Choosing moments to bound the energy of a 2×4 ladder in the attractive Hubbard model

The eight sites have one orbital each, and the 10 bonds are 1–2–3–4, 5–6–7–8, 1–5, 2–6, 3–7 and 4–8. The Hamiltonian is H = −t Σ hᵢⱼ + U Σ nᵢ↑nᵢ↓, where hᵢⱼ = Σσ (c†ᵢσ cⱼσ + h.c.) hops along a bond. Here t = 1 and U = −4, so energies are in units of t.

E₀ is the lowest energy of this finite lattice model with four electrons. Which of 10 families of constraints raise a lower bound on it most cheaply?

Bounds are rounded outwards (lower ones down, upper ones up). Unless stated otherwise, gaps and percentages come from the printed numbers.

The one-electron levels are ±2.618, ±1.618, ±0.618 and ±0.382, so four free electrons close a shell below a gap of 1.000, at a total of −8.47. With the interaction, the best determinant found gives E₀ ≤ −10.9043, and a Lanczos vector of spin 0 over 784 determinants gives E₀ ≤ −12.0018. Their difference, 1.0975, serves as the correlation energy.

A ground state makes the matrix ⟨A†B⟩ positive semidefinite for A, B in any list of operators, and has ⟨A†(Σnᵢ − 4)⟩ = 0, so the least ⟨H⟩ under these conditions is a lower bound. The first list has 1, cᵢσ, nᵢ, nᵢ↑nᵢ↓, cᵢ↑cᵢ↓, the spins Sᵢ and their adjoints. Averaging over spin rotations and the four permutations of the sites that preserve H leaves 68 unknown moments, and the bound is −16.4722, which up to rounding is the free value plus U for two pairs. No state has the optimal moments found. They make site 2 empty, single and double with probabilities p₀ = 0.750, p₁ = 0.000 and p₂ = 0.250, for which Cauchy–Schwarz limits √(⟨h₁₂⟩² + ⟨h₂₃⟩² + ⟨h₂₆⟩²) to √(8p₁)(√p₀ + √p₂) = 0.00, yet they have √(0.894² + 0.447² + 1.000²) = 1.41.

At site 2 the equations of motion are
  [c₂↑, H] = −c₁↑ − c₃↑ − c₆↑ − 4n₂↓c₂↑,
  [n₂↓c₂↑, H] = −4n₂↓c₂↑ − (n₂↓c₁↑ − S⁻₂c₁↓ + c†₁↓c₂↑c₂↓) − (n₂↓c₃↑ − S⁻₂c₃↓ + c†₃↓c₂↑c₂↓) − (n₂↓c₆↑ − S⁻₂c₆↓ + c†₆↓c₂↑c₂↓).
They suggest some of these 10 candidates, each taken together with adjoints, spin-rotated images and i ↔ j:
- Hubbard operators: nᵢ↓cᵢ↑ on the 8 sites
- bond hops: c†ᵢσ cⱼσ′ on the 10 bonds
- charge-dressed electrons: nᵢcⱼ↑ on the 10 bonds
- pair-dressed holes: c†ⱼ↓cᵢ↑cᵢ↓ on the 10 bonds
- exchange operators: Sᵢ·Sⱼ on the 10 bonds
- spin twists: Sᵢ×Sⱼ on the 10 bonds
- distant spin dressings: Sᶻᵢcₖ↑ + S⁻ᵢcₖ↓ on the 10 pairs i, k two bonds apart
- distant pairs: cᵢσ cₖσ′ on the 10 pairs i, k two bonds apart
- three-site operators: the spin-½ parts of c†cc, one factor per site, on the 16 connected triples
- three-site density matrices: ρ ⪰ 0 on the 16 connected triples

Each round tries every candidate left. The table gives the share of the remaining gap that it closes, and in brackets the moments that it adds. Of those that close at least 2% and a third of the round's largest share, the best per added moment is kept. A row ends when its family is kept. We stop after six rounds. Figures for sets whose bounds aren't printed use unrounded values.

candidate | round 1 | round 2 | round 3 | round 4 | round 5 | round 6
Hubbard operators | 88% (24)
bond hops | 72% (106) | 0% (101) | 1% (89) | 0% (85) | 23% (20)
charge-dressed electrons | 0% (84) | 49% (105)
pair-dressed holes | 0% (78) | 14% (103) | 47% (166)
exchange operators | 0% (46) | 0% (46) | 0% (46) | 0% (46) | 0% (38) | 0% (51)
spin twists | 0% (16) | 0% (16) | 0% (16) | 0% (16) | 4% (16) | 0.1% (29)
distant spin dressings | 32% (86) | 13% (102) | 14% (172) | 11% (220) | 26% (402) | 19% (395)
distant pairs | 0% (50) | 0% (45) | 0% (45) | 0.5% (36) | 0.2% (11) | 1% (11)
three-site operators | 7% (785) | 17% (917) | 38% (1135) | 50% (1242)
three-site density matrices | 77% (289) | 32% (272) | 13% (228) | 15% (180) | 26% (132) | 11% (132)

round | added | moments | largest block | seconds for the kept set | E₀ ≥ | gap/correlation energy
1 | Hubbard operators | 92 | 4 | 0.05 | −12.5458 | 50%
2 | charge-dressed electrons | 197 | 9 | 0.1 | −12.2818 | 26%
3 | pair-dressed holes | 363 | 14 | 0.3 | −12.1506 | 14%
4 | three-site operators | 1605 | 38 | 9.2 | −12.0766 | 6.8%
5 | bond hops | 1625 | 38 | 8.8 | −12.0595 | 5.3%
6 | three-site density matrices | 1757 | 38 | 9.4 | −12.0533 | 4.7%

The charge-dressed electrons work together with the Hubbard operators: they raise the bound by under 0.001 in round 1, but by 0.2640 in round 2. Once the Hubbard operators are in, the gain from three-site density matrices falls from 3.456 to 0.174. Leaving one family out of the final set multiplies its gap by 2.3 (Hubbard operators), 1.61 (charge-dressed electrons), 1.96 (pair-dressed holes), 2.5 (three-site operators), 1.08 (bond hops) and 1.12 (three-site density matrices).

Here are some uncertified moments of the optima found, beside the symmetry-averaged trial state's. Spin correlations are left out where the energy needn't fix them yet.

moment | round 1 | round 2 | round 6 | trial state
⟨n₁⟩ | 0.426 | 0.432 | 0.463 | 0.468
⟨n₂⟩ | 0.574 | 0.568 | 0.537 | 0.532
⟨n₁↑n₁↓⟩ | 0.148 | 0.149 | 0.156 | 0.156
⟨n₂↑n₂↓⟩ | 0.200 | 0.186 | 0.174 | 0.169
⟨h₁₂⟩ | 0.713 | 0.696 | 0.706 | 0.723
⟨h₁₅⟩ | 0.667 | 0.642 | 0.697 | 0.721
⟨h₂₃⟩ | 0.631 | 0.619 | 0.492 | 0.442
⟨h₂₆⟩ | 0.768 | 0.803 | 0.786 | 0.797
⟨S₁·S₂⟩ | – | – | −0.043 | −0.045
⟨S₁·S₅⟩ | – | – | −0.044 | −0.045
⟨S₂·S₃⟩ | – | – | −0.025 | −0.021
⟨S₂·S₆⟩ | – | – | −0.046 | −0.048

The mean occupations per one-electron orbital, each rounded on its own, are:

level | round 1 | round 2 | round 6 | trial state
−2.618 | 1.811 | 1.853 | 1.750 | 1.740
−1.618 | 1.247 | 1.238 | 1.407 | 1.459
−0.618 | 0.430 | 0.374 | 0.294 | 0.250
−0.382 | 0.269 | 0.250 | 0.218 | 0.207
0.382 | 0.116 | 0.097 | 0.108 | 0.124
0.618 | 0.108 | 0.104 | 0.109 | 0.113
1.618 | 0.019 | 0.050 | 0.063 | 0.062
2.618 | 0.001 | 0.034 | 0.052 | 0.046

With the multipliers checked in interval arithmetic, the families kept give −12.0533 ≤ E₀ ≤ −12.0018. For other values of U, here is the bracket with the first list and Hubbard operators, and the share of it that one more family closes.

U | −8 | −2 | 1 | 2 | 4 | 8 | 16
E₀ ≤ | −18.255 | −9.820 | −8.038 | −7.713 | −7.274 | −6.820 | −6.468
E₀ ≥ | −18.840 | −10.054 | −8.090 | −7.865 | −7.615 | −7.381 | −7.205
bond hops | 0% | 0% | 0% | 0% | 3% | 5% | 6%
charge-dressed electrons | 53% | 50% | 51% | 44% | 37% | 33% | 31%
pair-dressed holes | 17% | 15% | 28% | 22% | 14% | 8% | 3%
exchange operators | 0% | 0% | 0% | 0% | 0% | 0% | 0%
spin twists | 0% | 0% | 0% | 0% | 0% | 0% | 0%
distant spin dressings | 7% | 16% | 37% | 37% | 33% | 25% | 18%
distant pairs | 0% | 0% | 0% | 0% | 0% | 0% | 0%
three-site operators | 8% | 31% | 64% | 62% | 57% | 50% | 44%
three-site density matrices | 37% | 33% | 40% | 36% | 36% | 35% | 31%